Three quarks of masses 1, 15 and 15 with a Coulomb strength of 0.4

In the 3D continuum (ħ = 1), with no exchange symmetry imposed, H = p₁²/2 + p₂²/30 + p₃²/30 + Σ (rᵢⱼ − 0.4/rᵢⱼ). Bound the lowest energy E at zero total momentum.

Final and intermediate bounds are rounded outwards (lower ones down, upper ones up), with their coefficients rounded in the safe direction. Gaps come from the printed numbers.

1. Sharing the kinetic energy. Each of these momenta is conjugate to its pair's separation, and is squared using p₁ + p₂ + p₃ = 0:
k₁₂ = 0.9p₁ − p₂/10, k₁₂² = 0.9p₁² + p₂²/10 − 0.09p₃²
k₁₃ = 0.9p₁ − p₃/10, k₁₃² = 0.9p₁² − 0.09p₂² + p₃²/10
k₂₃ = p₂/2 − p₃/2, k₂₃² = −p₁²/4 + p₂²/2 + p₃²/2
The kinetic energy is at least 0.286k₁₂² + 0.286k₁₃² + 0.0609k₂₃², term by term:
p₁²: 0.9·0.286 + 0.9·0.286 − (1/4)·0.0609 ≤ 1/2
p₂²: 0.1·0.286 − 0.09·0.286 + (1/2)·0.0609 ≤ 1/30
p₃²: −0.09·0.286 + 0.1·0.286 + (1/2)·0.0609 ≤ 1/30

2. The pairs. H is at least the sum of three pair Hamiltonians, each its ak² plus its potential. If φu > 0 and Q = r(h − ε)(φu)/φ ≥ 0, then h ≥ ε, by Barta's inequality. The polynomial u is the series solution of Q = 0, cut off and rounded down.
As 0.286 ≥ 1/3.50, pairs 12 and 13 are each at least h/3.50, with h = −∇² − 1.4/r + 3.50r.
ε = 3.32, φ = exp(−3.2r): Q = −ru″ − (2 − 6.4r)u′ + (5 − 13.56r + 3.5r²)u.
Then u = 1 + 2.5r + 2.49r² + 1.16r³ gives Q ≥ 0.002r² + 3.057r³ − 7.015r⁴ + 4.06r⁵ ≥ 0, as 7.015² ≤ 4·3.057·4.06.
As 0.0609 ≥ 1/16.5, pair 23 is at least h/16.5, with h = −∇² − 6.6/r + 16.5r.
ε = −4.60, φ = exp(−6r): Q = −ru″ − (2 − 12r)u′ + (5.4 − 31.4r + 16.5r²)u.
Then u = 1 + 2.7r + 2.596r² gives Q ≥ 0.004r + 8.0424r² − 36.965r³ + 42.834r⁴ ≥ 0, as 36.965² ≤ 4·8.0424·42.834.
So E ≥ 3.32/3.50 + 3.32/3.50 − 4.60/16.5 = 9346/5775 ≥ 1.618.

3. A Gaussian. Take ψ = exp(−(r₁₂² + r₁₃² + 9r₂₃²)/2), and read its coefficients as conductances, with Laplacian
L = [2, −1, −1; −1, 10, −9; −1, −9, 10].
With node 3 grounded, its inverse is [10, 1; 1, 2]/19.
The resistances Rᵢⱼ are 10 (12), 10 (13) and 2 (23), over 19. Each component of rᵢⱼ has the variance Rᵢⱼ/2, so ⟨r⟩ = 2√(R/π) and ⟨1/r⟩ = 2/√(πR), while ⟨pᵢ²⟩ = 3Lᵢᵢ/2. The kinetic energy is (3/4)(2 + 10/15 + 10/15) = 5/2, Σ⟨1/r⟩ = 2√(19/π)·(1/√10 + 1/√10 + 1/√2) ≥ 6.5886, and Σ⟨r⟩ = 2(√10 + √10 + √2)/√(19π) ≤ 2.0034.

4. The upper bound. Stretching that state by t gives ⟨H⟩ ≤ 5/(2t²) + 2.0034t − 2.6354/t. At t = 1.04, E ≤ 1.861.

Result: 1.618 ≤ E ≤ 1.861. The gap is 10.5% of the trial state's kinetic energy, (5/2)/1.04² ≈ 2.31. Exact pair levels, which guided each ε, would give 1.684, and a basis of Gaussians gives 1.717 (both uncertified).

Second case. With no exchange symmetry imposed, H = p₁²/2 + p₂²/30 + p₃²/30 + Σ (rᵢⱼ − 0.6/rᵢⱼ).

1. Sharing the kinetic energy.
k₁₂ = 0.94p₁ − 0.06p₂, k₁₂² = 0.94p₁² + 0.06p₂² − 0.0564p₃²
k₁₃ = 0.94p₁ − 0.06p₃, k₁₃² = 0.94p₁² − 0.0564p₂² + 0.06p₃²
k₂₃ = p₂/2 − p₃/2, k₂₃² = −p₁²/4 + p₂²/2 + p₃²/2
The kinetic energy is at least 0.274k₁₂² + 0.274k₁₃² + 0.0646k₂₃², term by term:
p₁²: 0.94·0.274 + 0.94·0.274 − (1/4)·0.0646 ≤ 1/2
p₂²: 0.06·0.274 − 0.0564·0.274 + (1/2)·0.0646 ≤ 1/30
p₃²: −0.0564·0.274 + 0.06·0.274 + (1/2)·0.0646 ≤ 1/30

2. The pairs.
As 0.274 ≥ 1/3.65, pairs 12 and 13 are each at least h/3.65, with h = −∇² − 2.19/r + 3.65r.
ε = 2.04, φ = exp(−3r): Q = −ru″ − (2 − 6r)u′ + (3.81 − 11.04r + 3.65r²)u.
Then u = 1 + 1.905r + 1.274r² gives Q ≥ 0.00405r + 2.7607r² − 7.1118r³ + 4.6501r⁴ ≥ 0, as 7.1118² ≤ 4·2.7607·4.6501.
As 0.0646 ≥ 1/15.5, pair 23 is at least h/15.5, with h = −∇² − 9.3/r + 15.5r.
ε = −17.05, φ = exp(−6.8r): Q = −ru″ − (2 − 13.6r)u′ + (4.3 − 29.19r + 15.5r²)u.
Then u = 1 + 2.15r + 1.549r² gives Q ≥ 0.001r + 1.535r² − 11.891r³ + 24.009r⁴ ≥ 0, as 11.891² ≤ 4·1.535·24.009.
So E ≥ 2.04/3.65 + 2.04/3.65 − 17.05/15.5 = 13/730 ≥ 0.017.

3. A Gaussian. Take ψ = exp(−(r₁₂² + r₁₃² + 13r₂₃²)/2), and read its coefficients as conductances, with Laplacian
L = [2, −1, −1; −1, 14, −13; −1, −13, 14].
With node 3 grounded, its inverse is [14, 1; 1, 2]/27.
The resistances Rᵢⱼ are 14 (12), 14 (13) and 2 (23), over 27. The kinetic energy is (3/4)(2 + 14/15 + 14/15) = 2.9, Σ⟨1/r⟩ = 2√(27/π)·(1/√14 + 1/√14 + 1/√2) ≥ 7.2799, and Σ⟨r⟩ = 2(√14 + √14 + √2)/√(27π) ≤ 1.9322.

4. The upper bound. Stretching that state by t gives ⟨H⟩ ≤ 2.9/t² + 1.9322t − 4.3679/t. At t = 0.95, E ≤ 0.452.

Result: 0.017 ≤ E ≤ 0.452. The gap is 13.6% of the trial state's kinetic energy, 2.9/0.95² ≈ 3.21. Exact pair levels would give 0.112, and a basis of Gaussians gives 0.157 (both uncertified).